Josephson array at offset charge 1/3 on the body-centred cubic lattice: moment bootstrap

On the infinite body-centred cubic lattice, each site has a phase θ and an integer charge n = −i∂/∂θ. A site has 8 neighbours. With ν = n − 1/3 and θ_ij = θ_i − θ_j,
H = ½ Σ ν_i² − 0.05 Σ_⟨ij⟩ cos θ_ij.
Bound the ground-state energy per site, e.

Bounds and proved ranges are rounded outwards (lower ends down, upper ends up). Gaps come from the rounded bounds.

A first lower bound is an uncertainty relation. Let C + iS = 0.05 Σ_j exp i(θ − θ_j) around a site, so that C² + S² ≤ 0.16. For A = ν − i(3/4)S, A†A ≥ 0 reads ν² ≥ ¾C − (9/16)S². A site's energy is at least ½ν² − ½C ≥ (9/32)C² − (1/8)C − 0.045, so e ≥ −53/900. Using instead ν² ≥ 1/9 and C ≤ 0.4 gives −13/90.

Trial states give the upper bounds 0.04806 from a mean-field product with ⟨n⟩ = 0.15 and |⟨exp iθ⟩| = 0.46; 0.04733 from a product of clusters of 4 sites.

The bootstrap works with the moments of a large periodic lattice's ground state, which stays a ground state when averaged over the space group, complex conjugation and the global phase. Let 1 be a neighbour of site 0, with a prime for another such neighbour, and average over the choices. Products are Weyl-ordered. Then
e = ½⟨ν²⟩ − 0.2⟨cos(θ₀ − θ₁)⟩.
Minimizing this under constraints that the ground state obeys gives a lower bound. For any operators O, the matrix ⟨O†O′⟩ is positive (positivity), and ⟨[H, O]⟩ = 0 (stationarity). As no O can lower the energy, the matrix G(O, O′) = ½⟨O†[H, O′] + O′†[H, O]⟩ is positive too (stability). For example,
⟨[H, ν₀ exp i(θ₀ − θ₁)]⟩ = −0.025 − 0.175⟨cos(θ₁ − θ₁′)⟩ − ⟨ν₀ν₁ cos(θ₀ − θ₁)⟩ + ⟨ν₀² cos(θ₀ − θ₁)⟩ + 0.025⟨cos(2θ₀ − 2θ₁)⟩ + 0.175⟨cos(2θ₀ − θ₁ − θ₁′)⟩ = 0
G(exp(iθ), exp(iθ)) = 1/2 + ⟨ν⟩
G(exp(−iθ), exp(−iθ)) = 1/2 − ⟨ν⟩
G(exp i(θ₀ − θ₁), exp i(θ₀ − θ₁)) = 1

The first rung is positivity for the operators 1, ν₀, and ν_j and exp ±iθ_0j for the 8 neighbours j of site 0. Later rungs add stationarity and stability, which grow with the moments in use, and these groups of operators (not counting any that the first rung has):
phases (9 operators): exp iθ within one step
two-step (108 operators): exp iθ_ik for two-step paths ijk that contain site 0
doubles (16 operators): exp 2iθ_ij on bonds at site 0
kicks (100 operators): exp iθ_i times 1, ν_i, ν_j or exp iθ_ij, and adjoints, on the same bonds
currents (32 operators): ν_i exp ±iθ_ij there
integers: ⟨O†N(N − 1)O′⟩ is positive for phase factors O, as N = n₀ or n₀ + n_j is a whole number
Each dual certificate is checked in interval arithmetic. Its residual is controlled by a priori bounds from ⟨ν²⟩ ≤ 0.52, which holds because e is at most the energy of n = 0.

Each row keeps the earlier constraints. Where there was a choice, the first column shows the gap that each candidate would leave, and the best was taken. Gaps to 0.04733 are relative to the best trial state's gain over the state n = 0, which is 1/18 − 0.04733 ≈ 0.00823.
gap if added | added | moments | largest matrix | e ≥ | gap | seconds (other candidates excluded)
– | first rung | 18 | 26 | −0.03898 | 1049% | 0.01
phases 1049%, two-step 834%, doubles 868%, kicks 711%, currents 713%, integers 647%, stationarity 1049%, stability 1049% | integers | 104 | 26 | −0.00594 | 647% | 0.04
phases 612%, two-step 454%, doubles 501%, kicks 218%, currents 221%, stationarity 559%, stability 647% | kicks | 126 | 50 | 0.02942 | 218% | 0.1
phases 218%, two-step 213%, doubles 218%, currents 194%, stationarity 192%, stability 214% | stationarity | 126 | 50 | 0.03153 | 192% | 0.1
phases 192%, two-step 188%, doubles 192%, currents 183%, stability 189% | currents | 129 | 58 | 0.03229 | 183% | 0.1
phases 183%, two-step 138%, doubles 178%, stability 182% | two-step | 731 | 166 | 0.03595 | 138% | 2
phases 138%, doubles 135%, stability 138% | doubles | 767 | 182 | 0.03624 | 135% | 3
phases 135%, stability 135% | phases | 767 | 182 | 0.03624 | 135% | 3
– | stability | 819 | 182 | 0.03624 | 135% | 3
The last rung has 26 stationarity equations. Its gap is 666% without integers, 187% without currents, 177% without two-step, 144% without stationarity, 138% without doubles and still 135% without any one of phases, stability or kicks.

Some optimal moments of the first and last rungs follow. They are uncertified, and quantities at an optimum use their unrounded values. Extremizing a moment on the last rung, with the energy held below the best trial state's, proves a range for it. A dash marks a first-rung moment that isn't in e.
moment | first rung | last rung | proved range
⟨ν⟩ | – | −0.18 | −0.33 to 0.03
⟨ν²⟩ | 0.06 | 0.19 | 0.12 to 0.28
⟨cos(θ₀ − θ₁)⟩ | 0.35 | 0.29 | 0.07 to 0.45
⟨ν₀ν₁⟩ | – | 0.02 | −0.10 to 0.12
⟨cos(2θ₀ − 2θ₁)⟩ | – | 0.004 | −0.06 to 0.08
The mean charge ⟨n⟩ = ⟨ν⟩ + 1/3 is strictly between 0 and 1, which excludes a Mott insulator of integer filling. In all, 0.03624 ≤ e ≤ 0.04733.

With integers, kicks, stationarity, currents and two-step added, at other Josephson couplings:
factor | e ≥ | trial state's e | ⟨ν⟩
1/4 | 0.055224 | 0.055244 | −0.33339 to −0.33299
1/2 | 0.05401 | 0.05432 | −0.334 to −0.319
2 | −0.048 | −0.022 | −0.29 to 0.21
4 | −0.270 | −0.225 | −0.31 to 0.30